A nuclear rotor with a frozen quasiparticle at spin 13/2: bounds from sums of squares

A rigid core with rotational constants a_k = 1, 4, 4 carries a fixed angular momentum j = (0, 0, 9/2). Its energy is Σ a_k (S_k − j_k)², less the constant 81. On the 14 states of S = 13/2, with [S_x, S_y] = iS_z,
H = S_x² + 4 S_y² + 4 S_z² − 36 S_z.
Bound the lowest eigenvalue E.

Bounds are rounded outwards (lower ones down, upper ones up). Gaps come from the printed numbers, unless stated otherwise.

A coherent state along the unit vector n has ⟨S_x²⟩ = 39 n_x² + 3.25, so ⟨H⟩ = 39 n_x² + 156 n_y² + 156 n_z² − 234 n_z + 29.25. At n = (0, 0, 1), E ≤ −48.75. With m the projection on the unrounded best n, the states m = 11/2 and 9/2 lie 18.0 and 39.0 above m = 13/2, and |⟨13/2|H|9/2⟩| ≈ 13.2. Mixing m ≥ 9/2 gives E ≤ −52.824, m ≥ 5/2 gives E ≤ −53.619 and m ≥ −3/2 gives E ≤ −53.705.

Berezin–Lieb. H is an integral over coherent-state projectors, which resolve the identity, of a function found by S_x → 7.5 n_x and S_x² → 7.5·8 n_x² − 3.75. So E is at least that function's minimum on the sphere. The function is 60 n_x² + 240 n_y² + 240 n_z² − 270 n_z − 33.75. Adding −60 (n² − 1) and completing squares, E ≥ −33.75 + 60 − 135²/180 ≥ −75.00.

Real squares. Adding −1 times the Casimir S_x² + S_y² + S_z² = 48.75 gives H − 48.75 = 3 S_y² + 3 S_z² − 36 S_z. Completing each square, E ≥ 48.75 − 18²/3 ≥ −59.25. Equality would need the sharp values S_y = 0 and S_z = 6, against ΔS_x ΔS_y ≥ |⟨S_z⟩|/2 = 3.

Complex squares are positive too, and bring in the commutators:
A = 0.11 S_x + 0.58 iS_y, A†A = 0.0121 S_x² + 0.3364 S_y² − 0.0638 S_z,
B = 3.11 S_z − 17.71, B†B = 9.6721 S_z² − 110.1562 S_z + 313.6441.
With −0.89 times the Casimir,
H − 43.3875 = 0.11 S_x² + 3.11 S_y² + 3.11 S_z² − 36 S_z = A†A/0.11 + B†B/3.11 + r S_y² − 17.71²/3.11,
where r = 3.11 − 0.58²/0.11 ≈ 0.052 > 0. So E ≥ 43.3875 − 17.71²/3.11 ≥ −57.47.

Diagonalization gives E ≤ −53.70512, which is about 4.96 below the best coherent state's −48.750. Gaps are shares of that 4.96. The ground state's unrounded moments give ⟨A†A/0.11⟩ ≈ 0.98, ⟨B†B/3.11⟩ ≈ 2.7 and ⟨r S_y²⟩ ≈ 0.062. The best sums of squares of polynomials of degree d in the spin give these bounds, beside the (uncertified) moments of their dual solutions. Each row has its own certificate, which isn't printed, so d = 1 can beat the rounded squares above.
d | operators | E ≥ | gap | ⟨S_x²⟩ | ⟨S_y²⟩ | ⟨S_z²⟩ | ⟨S_z⟩ | time
1 | 4 | −57.43264 | 75% | 15.64 | 0.52 | 32.59 | 5.71 | 20 ms
2 | 9 | −53.70858 | 0.070% | 8.44 | 1.19 | 39.11 | 6.20 | 40 ms
3 | 16 | −53.70513 | 0.00020% | 8.43 | 1.19 | 39.13 | 6.21 | 0.1 s
exact | – | −53.70513 | – | 8.43 | 1.19 | 39.13 | 6.21 | –

For other spins, with the linear terms multiplied by S/6.5, the energy, that scale and each method's gap are below. The row S = 13/2 uses the figures above, and the others unrounded ones.
S | E ≤ | scale | Berezin–Lieb | real squares | d = 1 | d = 2
3 | −7.92 | 1.58 | 792% | 195% | 127% | 0.010%
13/2 | −53.70 | 4.96 | 429% | 112% | 75% | 0.070%
13 | −240.29 | 12.0 | 306% | 81% | 59% | 0.20%
26 | −1007.18 | 25.3 | 270% | 74% | 61% | 0.61%